Ising model on the sodalite net, with J₁, J₂, J₃, J₄, J₅ and J₆

The infinite sodalite net has sites (2,1,0), (1,2,0), (2,0,1), (0,2,1), (1,0,2), (0,1,2), repeated with periods (2,2,2), (2,−2,2) and (−2,2,2), with metric R² = x² + y² + z². Each site has a spin σ = ±1, and H = Σ J σᵢσⱼ, counting each pair once, with couplings labelled by symmetry class.

class | R² | example | pairs per site
1 | 2 | (2,1,0) to (1,2,0) | 2
2 | 4 | (2,−1,0) to (2,1,0) | 1
3 | 6 | (1,2,0) to (2,0,1) | 4
4 | 8 | (2,1,0) to (0,1,2) | 2
5 | 10 | (−2,1,0) to (1,2,0) | 4
6 | 12 | (1,2,0) to (−1,0,2) | 4

Bound the ground-state energy per site, E₀, for (J₁, J₂, J₃, J₄, J₅, J₆) = (−3, 1, 2, −2, 2, 2), (10, −3, 2, 1, −2, 1), (−4, 1, 1, 1, 1, 1), (−20, 13, 11, −5, 7, −2) and (4, −1, 1, −1, −1, 1).

With spatial averages C = ⟨σᵢσⱼ⟩, the energy per site is E = 2J₁C₁ + J₂C₂ + 4J₃C₃ + 2J₄C₄ + 4J₅C₅ + 4J₆C₆. An inequality that holds in every state of a small cluster can be averaged over all the cluster's symmetry images. That makes it a linear constraint on these moments in any configuration, periodic or not. Below, a, b, c, … are the values on a cluster's sites, in order, and brackets give the classes of their pairs. Each step adds a constraint that the last optimum violates, and minimizes E again. The steps were picked from a wider search, with the final certificate known.

For (−3, 1, 2, −2, 2, 2), E = −6C₁ + C₂ + 8C₃ − 4C₄ + 8C₅ + 8C₆. Term by term, E ≥ −35 at the moments (C₁, C₂, C₃, C₄, C₅, C₆) = (1, −1, −1, 1, −1, −1).
On the triangle a (2,1,0), b (−1,2,0), c (1,0,2) [ac in class 3; ab in 5; bc in 6], ⟨(a+b+c)²⟩ = 3 + 2C₃ + 2C₅ + 2C₆ ≥ 1, as the sum is odd, so L₁ = 1 + C₃ + C₅ + C₆ ≥ 0. It was −2 at the last optimum; now linear programming gives E ≥ −19 at (1, −1, −1, 1, −1, 1).
On the right triangle a (2,1,0), b (2,0,1), c (0,2,1) [ab in 1; ac in 3; bc in 4], (a−b+c)² ≥ 1 gives L₂ = 1 − C₁ + C₃ − C₄ ≥ 0. It was −2, but (1, −1, 1, 1, −1, −1) still reaches −19.
On (0,2,−1), (2,1,0), (2,0,1) [bc in 1; ab in 3; ac in 6], (a−b+c)² ≥ 1 gives L₃ = 1 − C₁ − C₃ + C₆ ≥ 0. It was −2; now E ≥ −15 at (1, −1, 0, 0, −1, 0).
On (2,−1,0), (1,2,0), (3,2,0) [bc in 2; ab, ac in 5], (a+b+c)² ≥ 1 gives L₄ = 1 + C₂ + 2C₅ ≥ 0. It was −2; now E ≥ −13 at (1, −1, −1/2, −1/2, 0, −1/2).
The certificate is E + 13 = 6L₁ + 4L₂ + 2L₃ + L₄, in which no term is negative. From above, a search of periodic cells suggests σ = −1 only where x + y + z ≡ 1 mod 4 (12-site cell). Per cell 12 of 24, 12 of 12, 24 of 48, 0 of 24, 24 of 48 and 48 of 48 pairs are antiparallel, and the moments are (0, −1, 0, 1, 0, −1), so E₀ = −13.
Relative to the ordering energy (a uniformly random configuration’s energy minus this one’s), 13, the gap went 169%, 46%, 46%, 15%, 0, and dropping one constraint reopens it to 92% (L₁), 46% (L₂), 31% (L₃) or 15% (L₄). The simpler choice of σ = +1 only where z ≡ 1 mod 2 (6-site cell) has moments (−1/3, 1, −1/3, 1, −1/3, 1), so the certificate's nonzero terms are L₁ = 4/3, L₃ = 8/3 and L₄ = 4/3, and it lies 6·(4/3) + 2·(8/3) + 4/3 = 44/3 above the lower bound.

For (10, −3, 2, 1, −2, 1), E = 20C₁ − 3C₂ + 8C₃ + 2C₄ − 8C₅ + 4C₆. With L₁ to L₄, E ≥ −45 at (−1, 1, −1, −1, 1, −1).
On (2,1,0), (1,2,0), (2,0,1) [ab, ac in 1; bc in 3], (a+b+c)² ≥ 1 gives L₅ = 1 + 2C₁ + C₃ ≥ 0. It was −2; now E ≥ −29 at (−1, 1, 1, −1, 1, −1).
On (2,−1,0), (2,1,0), (1,2,0) [bc in 1; ab in 2; ac in 5], (b+c−a)² ≥ 1 gives L₆ = 1 + C₁ − C₂ − C₅ ≥ 0. It was −2; now E ≥ −23 at (−1, −1, 1, −1, 1, −1).
On the sites of L₄, (b+c−a)² ≥ 1 gives L₇ = 1 + C₂ − 2C₅ ≥ 0. It was −2; now E ≥ −101/5 at (−1/5, 1/5, −3/5, −1, 3/5, −1).
On the sites of L₃, (a+b+c)² ≥ 1 gives L₈ = 1 + C₁ + C₃ + C₆ ≥ 0. It was −4/5; now E ≥ −59/3 at (−1, −1/3, 1, −1, 1/3, −1).
On (1,−2,0), (2,1,0), (1,0,2) [bc in 3; ac in 4; ab in 5], (a−b+c)² ≥ 1 gives L₉ = 1 − C₃ + C₄ − C₅ ≥ 0. It was −4/3; now E ≥ −17 at (−1, −1/3, 1, 1/3, 1/3, −1).
On a (2,−1,0), b (2,1,0), c (1,2,0), d (3,2,0), e (1,0,2) [bc, bd in 1; ab, cd in 2; ae, be in 3; ce in 4; ac, ad in 5; de in 6], ⟨(b+c+d+e−a)²⟩ = 5 + 4C₁ + 2C₄ − 4C₅ + 2C₆ ≥ 1, so L₁₀ = 2 + 2C₁ + C₄ − 2C₅ + C₆ ≥ 0. It was −4/3; now E ≥ −47/3 at (0, 1/3, −1, −2/3, 2/3, 0).
On a (2,0,−1), b (2,1,0), c (1,2,0), d (3,2,0), e (2,0,1) [ab, bc, bd, be in 1; ae, cd in 2; ac, ad, ce, de in 3], ⟨(a+b+c+d+e)²⟩ = 5 + 8C₁ + 4C₂ + 8C₃ ≥ 1, so L₁₁ = 1 + 2C₁ + C₂ + 2C₃ ≥ 0. It was −2/3; now E ≥ −15 at (−1/2, 0, 0, 1/2, 1/2, −1/2).
On a (−1,2,0), b (1,2,0), c (2,3,0), d (2,0,1), e (1,0,2) [bc, de in 1; ab in 2; bd in 3; be in 4; ac, cd in 5; ae in 6; ad, ce in a further class 7, with R² = 14], ⟨(a−b−c+d+e)²⟩ = 5 + 4C₁ − 2C₂ − 2C₃ − 2C₄ − 4C₅ + 2C₆ ≥ 1, so L₁₂ = 2 + 2C₁ − C₂ − C₃ − C₄ − 2C₅ + C₆ ≥ 0. It was −1, but (−2/5, 1/5, −1/5, 0, 2/5, −2/5) still reaches −15.
On a (2,1,0), b (1,2,0), c (2,0,1), d (0,2,1), e (1,0,2) [ab, ac, bd, ce in 1; ad, ae, bc, de in 3; be, cd in 4], ⟨(a+b+c+d+e)²⟩ = 5 + 8C₁ + 8C₃ + 4C₄ ≥ 1, so L₁₃ = 1 + 2C₁ + 2C₃ + C₄ ≥ 0. It was −1/5; now E ≥ −14 at (−1/2, 0, 0, 0, 1/2, 0).
The certificate is E + 14 = (1/2)L₅ + (1/2)L₁₀ + (1/2)L₁₁ + (7/2)L₁₂ + 5L₁₃. Take σ = −1 only at (1,0,−2), (2,0,−1), (0,2,−1), (1,−2,0), (−2,1,0), (3,2,0), (2,3,0), (2,0,1), (0,2,1), (0,−1,2), (3,0,2), (0,1,2), with periods (4,4,0), (4,0,4), (0,4,4) (24-site cell). Per cell 36 of 48, 12 of 24, 48 of 96, 24 of 48, 24 of 96 and 48 of 96 pairs are antiparallel, which matches the optimum, so E₀ = −14.
Relative to the ordering energy, 14, the gap went 221%, 107%, 64%, 44%, 40%, 21%, 12%, 7.1%, 7.1%, 0, and dropping one constraint reopens it to 1.4% (L₅), 3.1% (L₁₀), 1.0% (L₁₁), 7.1% (L₁₂) or 7.1% (L₁₃). For general couplings the multipliers are (5J₁ + J₂ − 12J₃ + 2J₄ + 2J₅ − 20J₆)/2 on L₅, −2J₅ − 4J₆ on L₇, (J₁ + J₂ − 4J₃ + 2J₄ + 2J₅ + 4J₆)/2 on L₁₀, (J₂ + 4J₃ + 2J₅ + 12J₆ − J₁ − 2J₄)/2 on L₁₁, (4J₃ + 4J₆ − J₁ − J₂ − 2J₄ − 2J₅)/2 on L₁₂ and 4J₃ − J₁ − J₂ − 2J₅ on L₁₃. Varying J₆ alone, the proof holds for 11/12 ≤ J₆ ≤ 1.

For (−4, 1, 1, 1, 1, 1), E = −8C₁ + C₂ + 4C₃ + 2C₄ + 4C₅ + 4C₆. With L₁ to L₁₃, E ≥ −15 at (1, −1, −1, −1, 0, 0).
On the sites of L₅, (b+c−a)² ≥ 1 gives L₁₄ = 1 − 2C₁ + C₃ ≥ 0. It was −2; now E ≥ −51/5 at (2/5, −1, −1/5, −1, 0, −4/5).
On (2,−1,0), (2,1,0), (0,1,2) [ab in 2; bc in 4; ac in 6], (a+b+c)² ≥ 1 gives L₁₅ = 1 + C₂ + C₄ + C₆ ≥ 0. It was −9/5; now E ≥ −129/13 at (7/13, 5/13, 1/13, −1, −9/13, −5/13).
On the sites of L₆, (a−b+c)² ≥ 1 gives L₁₆ = 1 − C₁ − C₂ + C₅ ≥ 0. It was −8/13; now E ≥ −9 at (1/2, 0, 0, −1/2, −1/2, −1/2).
On a (2,0,−1), b (2,1,0), c (3,2,0), d (0,2,1), e (1,0,2) [ab, bc in 1; ac, bd, be, de in 3; ae, cd in 5; ad, ce in 6], ⟨(a−b+c+d+e)²⟩ = 5 − 4C₁ + 4C₅ + 4C₆ ≥ 1, so L₁₇ = 1 − C₁ + C₅ + C₆ ≥ 0. It was −1/2; now E ≥ −77/9 at (1/3, 1/9, −1/3, −1, −5/9, −1/9).
On the sites of L₉, (a+b+c)² ≥ 1 gives L₁₈ = 1 + C₃ + C₄ + C₅ ≥ 0. It was −8/9; now E ≥ −23/3 at (1/3, −1/3, −1/3, −1/3, −1/3, −1/3).
The certificate is E + 23/3 = (1/3)L₁ + (8/3)L₁₄ + L₁₅ + (8/3)L₁₇ + L₁₈. Take σ = −1 only at (2,0,1), (1,0,2), (3,0,2), (0,1,2), (0,3,2), (2,0,3), with periods (4,0,0), (0,4,0), (0,0,4) (12-site cell). Per cell 8 of 24, 0 of 12, 32 of 48, 24 of 24, 16 of 48 and 48 of 48 pairs are antiparallel, and the moments are (1/3, 1, −1/3, −1, 1/3, −1), so E₀ = −23/3.
Relative to the ordering energy, 23/3, the gap went 96%, 33%, 29%, 17%, 12%, 0, and dropping one constraint reopens it to 1.7% (L₁), 70% (L₁₄), 17% (L₁₅), 17% (L₁₇) or 12% (L₁₈). The simpler choice of σ = −1 only at (2,0,1), (1,0,2), (0,1,2), with periods (2,2,2), (2,−2,2), (−2,2,2) (6-site cell) has moments (0, −1, 0, −1, 0, 1), so the certificate's nonzero terms are L₁ = 2, L₁₄ = 1 and L₁₇ = 2, and it lies (1/3)·2 + (8/3)·1 + (8/3)·2 = 26/3 above the lower bound.

For (−20, 13, 11, −5, 7, −2), E = −40C₁ + 13C₂ + 44C₃ − 10C₄ + 28C₅ − 8C₆. With L₁ to L₁₈, E ≥ −179/3 at (1/6, 0, −2/3, 1/6, −1/2, 1).
On (1,2,0), (2,0,1), (0,1,2) [all pairs in class 3], (a+b+c)² ≥ 1 gives L₁₉ = 1 + 3C₃ ≥ 0. It was −1; now E ≥ −481/9 at (1/3, 1/9, −1/3, 1/3, −5/9, 1).
On the sites of L₃, (a+b−c)² ≥ 1 gives L₂₀ = 1 − C₁ + C₃ − C₆ ≥ 0. It was −2/3; now E ≥ −433/9 at (1/3, 1/9, −1/3, 1/3, −5/9, 1/3).
On the sites of L₁₁, ⟨(a−b+c+d+e)²⟩ = 5 − 8C₁ + 4C₂ + 8C₃ ≥ 1, so L₂₁ = 1 − 2C₁ + C₂ + 2C₃ ≥ 0. It was −2/9; now E ≥ −139/3 at (1/4, 1/6, −1/3, 5/12, −7/12, 5/12).
On a (2,−1,0), b (2,1,0), c (1,2,0), d (3,2,0), e (2,0,1) [ae, bc, bd, be in 1; ab, cd in 2; ce, de in 3; ac, ad in 5], ⟨(a−b+c+d+e)²⟩ = 5 − 4C₁ + 4C₃ + 4C₅ ≥ 1, so L₂₂ = 1 − C₁ + C₃ + C₅ ≥ 0. It was −1/6; now E ≥ −133/3 at (1/6, 0, −1/3, 1/2, −1/2, 1/2).
On a (2,0,−1), b (2,−1,0), c (2,1,0), d (1,2,0), e (2,0,1), f (0,2,1), g (1,0,2), k (0,1,2), add these lines, whose means follow the arrows:
  2ab − 2(ac + be + ce + fk) − 3(cd + df + eg + gk) → −18C₁
  3(cf + ek) + 2(ad + bg + cg + de + dk + fg) → 18C₃
  −2(ck + dg + ef) → −6C₄
  −2(af + bk) → −4C₆
Over 2⁸ states the least sum is −10, so L₂₃ = 5 − 9C₁ + 9C₃ − 3C₄ − 2C₆ ≥ 0. It was −2; now E ≥ −113/3 at (1/6, 0, −1/3, −1/6, −1/2, 1/2).
The certificate is E + 113/3 = 12L₄ + 2L₁₈ + (2/3)L₁₉ + L₂₁ + 2L₂₂ + 4L₂₃. Take σ = −1 only where x − z ≡ 1, 2, 6, 7, 11, 13 mod 16 (24-site cell). Per cell 20 of 48, 12 of 24, 64 of 96, 28 of 48, 72 of 96 and 24 of 96 pairs are antiparallel, which matches the optimum, so E₀ = −113/3.
Relative to the ordering energy, 113/3, the gap went 58%, 42%, 28%, 23%, 18%, 0, and dropping one constraint reopens it to 57% (L₄), 0.88% (L₁₉), 1.8% (L₂₁), 0.88% (L₂₂) or 18% (L₂₃). Dropping just L₁₈ costs nothing. As C₆ = 1/2 − (3/4)L₄ − (3/2)L₁₈ + (1/2)L₁₉ + (3/4)L₂₁ + 3L₂₂ − (1/2)L₂₃, any configuration within ε of E₀ has 1/2 − (3/4)ε ≤ C₆ ≤ 1/2 + (3/2)ε.

For (4, −1, 1, −1, −1, 1), E = 8C₁ − C₂ + 4C₃ − 2C₄ − 4C₅ + 4C₆. With L₁ to L₂₃, E ≥ −23/3 at (−1/3, 1/3, −1/3, 1, 0, −1/3).
On the sites of L₉, (b+c−a)² ≥ 1 gives L₂₄ = 1 + C₃ − C₄ − C₅ ≥ 0. It was −1/3, but (−1/3, 1/3, −1/3, 1/3, 1/3, −1/3) still reaches −23/3.
On a (1,0,−2), b (2,1,0), c (−1,2,0), d (1,2,0), e (2,0,1) [bd, be in 1; cd in 2; ab, de in 3; ad in 4; ae, bc in 5; ac in 6; ce in 7], ⟨(b+d+e−a−c)²⟩ = 5 + 4C₁ − 2C₂ − 2C₄ − 4C₅ + 2C₆ − 2C₇ ≥ 1, so 2 + 2C₁ − C₂ − C₄ − 2C₅ + C₆ − C₇ ≥ 0. On a (2,−1,0), b (2,1,0), c (1,2,0), d (0,−1,2), e (−1,0,2) [bc, de in 1; ab in 2; ad in 4; ac in 5; bd, ce in 6; ae, be, cd in 7], ⟨(b+c+d+e−a)²⟩ = 5 + 4C₁ − 2C₂ − 2C₄ − 2C₅ + 4C₆ + 2C₇ ≥ 1, so 2 + 2C₁ − C₂ − C₄ − C₅ + 2C₆ + C₇ ≥ 0. Adding these two cancels C₇ and leaves L₂₅ = 4 + 4C₁ − 2C₂ − 2C₄ − 3C₅ + 3C₆ ≥ 0. It was −2/3; now E ≥ −127/18 at (−7/36, 1/18, −1/3, 1/18, 19/36, −17/36).
On the sites of L₂₂, ⟨(b+c+d+e−a)²⟩ = 5 + 4C₁ + 4C₃ − 4C₅ ≥ 1, so L₂₆ = 1 + C₁ + C₃ − C₅ ≥ 0. It was −1/18; now E ≥ −7 at (−1/4, 0, −1/4, 0, 1/2, −1/2).
The certificate is E + 7 = L₈ + L₁₁ + L₂₅ + L₂₆. Take σ = −1 only at (1,0,−2), (0,1,−2), (0,2,−1), (3,2,0), (2,0,1), (0,2,1), (−1,0,2), (3,0,2), (0,1,2), (0,3,2), (2,1,4), (0,2,5), with periods (0,4,0), (4,0,−4), (2,2,6) (24-site cell). Per cell 28 of 48, 12 of 24, 64 of 96, 20 of 48, 24 of 96 and 72 of 96 pairs are antiparallel, and the moments are (−1/6, 0, −1/3, 1/6, 1/2, −1/2), so E₀ = −7.
Relative to the ordering energy, 7, the gap went 9.5%, 9.5%, 0.79%, 0, and dropping one constraint reopens it to 2.6% (L₈), 7.1% (L₁₁), 9.5% (L₂₅) or 0.79% (L₂₆). The simpler choice of σ = −1 only where x + y + z ≡ 1 mod 4 (12-site cell) has moments (0, −1, 0, 1, 0, −1), so the certificate's nonzero terms are L₂₅ = 1 and L₂₆ = 1, and it lies 1 + 1 = 2 above the lower bound.

The searches whose results were kept took 0.2 s, with candidate clusters and inequalities already listed.